From DQG towards DQG+T1+T2, one inequality at a time: nitrososilylene (HSiNO) with N–O at 1.7 Å, (8e, 7o)

The model geometry is planar Cs, with these bond lengths in Å: Si–N 1.68; N–O 1.16; Si–H 1.43. Angles: Si–N–O 180°, H–Si–N 91°. From there N–O is set to 1.7 Å, the pieces moving rigidly. H is the Coulomb Hamiltonian of 8 electrons in the 7 natural orbitals of a ¹A′ CASSCF/cc-pVDZ solution, with 11 inner orbitals (9 a′, 2 a″) kept full. This finite model is defined by its integrals in double precision, and its lower bounds say nothing about the continuum.

Orbitals (Cs labels; main atomic weights):
1 (a′): mixed; Si 3p 46%, Si 3s 31%
2 (a″): π(Si–N); N 2p 76%, Si 3p 22%
3 (a′): σ(N–O); O 2p 49%, N 2p 41%
4 (a′): in-plane π(N–O); O 2p 61%, N 2p 36%
5 (a′): in-plane π*(N–O); N 2p 51%, O 2p 38%
6 (a′): σ*(N–O); O 2p 50%, N 2p 34%
7 (a″): π*(Si–N); Si 3p 68%, N 2p 23%

The determinant Φ with occupations |2222000⟩ lies at −418.4564 hartree. E is H's lowest singlet eigenvalue, in millihartree (mEh) from there, and −E will be called the correlation energy. Starting from the DQG lower bound, how much does each short violated inequality of type T1 or T2 buy?

Energy bounds are rounded outwards (lower ones down, upper ones up). The gaps and percentages that follow come from the printed numbers.

⟨H⟩ is linear in the one- and two-electron density matrices (the moments), so its minimum under conditions that every state obeys is a lower bound, here certified in interval arithmetic. The minimizing moments are called the optimum. With annihilators a, occupations n = a†a and their total N, ⟨B†B⟩ ≥ 0 for any linear combination B of monomials aa (D), a†a† (Q) or a†a (G). For aaa (T1) or a†aa (T2), the three-electron terms cancel in ⟨B†B + BB†⟩ ≥ 0. The moments are spin-invariant, and obey the sum rules ⟨X(N − 8)⟩ = ⟨XS_z⟩ = 0 for X = 1 or a†a.

Full CI (260 ¹A′ functions) gives a state Ψ with the leading weights |2222000⟩ 0.747, |2220200⟩ 0.113, |2211110⟩ 0.041, |2202020⟩ 0.028, |2200220⟩ 0.015, |2022002⟩ 0.015 and occupations 1.975, 1.933, 1.854, 1.677, 0.342, 0.151, 0.068. Ψ proves E ≤ −238.70 and is numerically exact, so a lower bound's gap to that is its own slack. DQG gives E ≥ −263.9, a gap of 11% of the correlation energy, and DQG+T1+T2 gives E ≥ −242.30 (1.5%, in 1.3 s). Each step below finds a few monomials that expose a violation in the last optimum, imposes the condition on all their combinations (a small block of its matrix), and minimizes again. Progress is given as a share of the way from DQG to DQG+T1+T2. Moments are uncertified, and those of the DQG optimum include the occupations 1.946, 1.894, 1.844, 1.692, 0.353, 0.180, 0.091.

Step 1. The optimum violates T1 on orbitals 4 [in-plane π(N–O)], 5 [in-plane π*(N–O)] and 6 [σ*(N–O)]. For B = a₆↑a₅↑a₄↓ (braces are anticommutators), {B†, B} = n₄↓n₅↑n₆↑ + (1−n₄↓)(1−n₅↑)(1−n₆↑) = 1 − n₄↓ − n₅↑ − n₆↑ + n₄↓n₅↑ + n₄↓n₆↑ + n₅↑n₆↑ has the mean 0.005 in Ψ, but −0.011 in that optimum. Then E ≥ −263.4, up by 0.5, and 2.3% of the way.

Step 2. The optimum violates T1 on orbitals 3 [σ(N–O)], 4 [in-plane π(N–O)], 5 [in-plane π*(N–O)] and 6 [σ*(N–O)]. Take B₁ = a₆↑a₅↑a₄↓ and B₂ = a₆↓a₆↑a₃↑.
rounded mean of | Ψ | after step 1
{B₁†, B₁} = n₄↓n₅↑n₆↑ + (1−n₄↓)(1−n₅↑)(1−n₆↑) = 1 − n₄↓ − n₅↑ − n₆↑ + n₄↓n₅↑ + n₄↓n₆↑ + n₅↑n₆↑ | 0.005 | 0.000
{B₂†, B₂} = n₃↑n₆↑n₆↓ + (1−n₃↑)(1−n₆↑)(1−n₆↓) | 0.003 | −0.002
{B₁†, B₂} = −[n₆↑ + (1−n₆↑)]a†₄↓a†₅↑a₆↓a₃↑ = −a†₄↓a†₅↑a₆↓a₃↑ | −0.002 | −0.013
The last column's −0.002 for B₂ is already impossible, and the cross term makes it worse. For B = B₁ + B₂, ⟨B†B + BB†⟩ = 0.000 − 0.002 − 2×0.013 = −0.028, against 0.004 in Ψ. Then E ≥ −262.2, up by 1.2, and 7.9% of the way.

Step 3. The optimum violates T2 on orbitals 3 [σ(N–O)], 4 [in-plane π(N–O)] and 6 [σ*(N–O)]. Take B₁ = a†₆↓a₆↑a₃↑ and B₂ = a†₄↓a₄↑a₃↑.
rounded mean of | Ψ | after step 2
{B₁†, B₁} = n₃↑n₆↑(1−n₆↓) + (1−n₃↑)(1−n₆↑)n₆↓ = n₆↓ + n₃↑n₆↑ − n₃↑n₆↓ − n₆↑n₆↓ | 0.017 | 0.007
{B₂†, B₂} = n₃↑n₄↑(1−n₄↓) + (1−n₃↑)(1−n₄↑)n₄↓ | 0.006 | 0.002
{B₁†, B₂} = [n₃↑ + (1−n₃↑)]a†₄↓a†₆↑a₆↓a₄↑ = a†₄↓a†₆↑a₆↓a₄↑ | 0.005 | 0.014
In the last column the cross term's size exceeds the Cauchy–Schwarz limit √(0.007×0.002) = 0.004. For B = B₁ − B₂, ⟨B†B + BB†⟩ = 0.007 + 0.002 − 2×0.014 = −0.019, against 0.013 in Ψ. Then E ≥ −262.0, up by 0.2, and 8.8% of the way.

Step 4. The optimum violates T1 on orbitals 1 [mixed], 2 [π(Si–N)] and 7 [π*(Si–N)]. For B = a₇↑a₂↑a₁↑, {B†, B} = n₁↑n₂↑n₇↑ + (1−n₁↑)(1−n₂↑)(1−n₇↑) = 1 − n₁↑ − n₂↑ − n₇↑ + n₁↑n₂↑ + n₁↑n₇↑ + n₂↑n₇↑ has the mean 0.002 in Ψ, but −0.008 in that optimum. Then E ≥ −261.2, up by 0.8, and 13% of the way.

Step 5. The optimum violates T2 on orbitals 2 [π(Si–N)], 4 [in-plane π(N–O)] and 7 [π*(Si–N)]. For B = a†₄↓a₇↑a₂↑, {B†, B} = n₂↑(1−n₄↓)n₇↑ + (1−n₂↑)n₄↓(1−n₇↑) = n₄↓ − n₂↑n₄↓ + n₂↑n₇↑ − n₄↓n₇↑ has the mean 0.002 in Ψ, but −0.006 in that optimum. Then E ≥ −261.1, up by 0.1, and 13% of the way.

Step 6. The optimum violates T2 on orbitals 2 [π(Si–N)], 4 [in-plane π(N–O)], 5 [in-plane π*(N–O)] and 7 [π*(Si–N)]. Take B₁ = a†₄↓a₇↑a₂↑ and B₂ = a†₅↓a₇↑a₂↑.
rounded mean of | Ψ | after step 5
{B₁†, B₁} = n₂↑(1−n₄↓)n₇↑ + (1−n₂↑)n₄↓(1−n₇↑) = n₄↓ − n₂↑n₄↓ + n₂↑n₇↑ − n₄↓n₇↑ | 0.002 | 0.000
{B₂†, B₂} = n₂↑(1−n₅↓)n₇↑ + (1−n₂↑)n₅↓(1−n₇↑) | 0.003 | −0.002
{B₁†, B₂} = −[n₂↑n₇↑ − (1−n₂↑)(1−n₇↑)]a†₅↓a₄↓ = (1 − n₂↑ − n₇↑)a†₅↓a₄↓ | 0.000 | −0.005
The last column's −0.002 for B₂ is already impossible, and the cross term makes it worse. For B = B₁ + B₂, ⟨B†B + BB†⟩ = 0.000 − 0.002 − 2×0.005 = −0.012, against 0.005 in Ψ. Then E ≥ −260.9, up by 0.2, and 14% of the way.

Step 7. The optimum violates T2 on orbitals 3 [σ(N–O)], 4 [in-plane π(N–O)] and 5 [in-plane π*(N–O)]. Take B₁ = a†₃↑a₅↑a₄↑ and B₂ = a†₃↓a₅↓a₄↑.
rounded mean of | Ψ | after step 6
{B₁†, B₁} = (1−n₃↑)n₄↑n₅↑ + n₃↑(1−n₄↑)(1−n₅↑) = n₃↑ − n₃↑n₄↑ − n₃↑n₅↑ + n₄↑n₅↑ | 0.017 | 0.019
{B₂†, B₂} = (1−n₃↓)n₄↑n₅↓ + n₃↓(1−n₄↑)(1−n₅↓) | 0.007 | 0.001
{B₁†, B₂} = −[n₄↑ + (1−n₄↑)]a†₃↓a†₅↑a₅↓a₃↑ = −a†₃↓a†₅↑a₅↓a₃↑ | −0.006 | −0.014
In the last column the cross term's size exceeds the Cauchy–Schwarz limit √(0.019×0.001) = 0.004. For B = B₁ + B₂, ⟨B†B + BB†⟩ = 0.019 + 0.001 − 2×0.014 = −0.008, against 0.012 in Ψ. Then E ≥ −260.8, up by 0.1, and 14% of the way.

Step 8. The optimum violates T2 on orbitals 3 [σ(N–O)], 4 [in-plane π(N–O)], 5 [in-plane π*(N–O)] and 6 [σ*(N–O)]. Take B₁ = a†₆↓a₅↑a₃↑ and B₂ = a†₃↓a₄↑a₃↑.
rounded mean of | Ψ | after step 7
{B₁†, B₁} = n₃↑n₅↑(1−n₆↓) + (1−n₃↑)(1−n₅↑)n₆↓ = n₆↓ + n₃↑n₅↑ − n₃↑n₆↓ − n₅↑n₆↓ | 0.156 | 0.163
{B₂†, B₂} = n₃↑(1−n₃↓)n₄↑ + (1−n₃↑)n₃↓(1−n₄↑) | 0.007 | 0.002
{B₁†, B₂} = [n₃↑ + (1−n₃↑)]a†₃↓a†₅↑a₆↓a₄↑ = a†₃↓a†₅↑a₆↓a₄↑ | −0.018 | −0.034
In the last column the cross term's size exceeds the Cauchy–Schwarz limit √(0.163×0.002) = 0.018. For B = B₁ + 4B₂, ⟨B†B + BB†⟩ = 0.163 + 16×0.002 − 8×0.034 = −0.077, against 0.124 in Ψ. Then E ≥ −260.6, up by 0.2, and 15% of the way.

Some later steps, taken in the same way:
step | type | the block's lowest eigenvalue | E ≥ | of the way | gap over −E
10 | T1 | −0.0047 | −260.2 | 17% | 9.0%
15 | T1 | −0.0037 | −259.9 | 19% | 8.9%
20 | T2 | −0.0039 | −259.0 | 23% | 8.5%
30 | T1 | −0.0022 | −258.0 | 27% | 8.1%
40 | T1 | −0.0017 | −257.5 | 30% | 7.9%

At step 10, withdrawing the block of step 1, 2, 3, 4, 5, 6, 7 or 8 would cost under 0.1, 0.7, 0.2, 0.6, under 0.1, 0.2, under 0.1 or 0.2 mEh. After step 40, the whole matrices still have an eigenvalue of −0.020 in T1 and −0.033 in T2.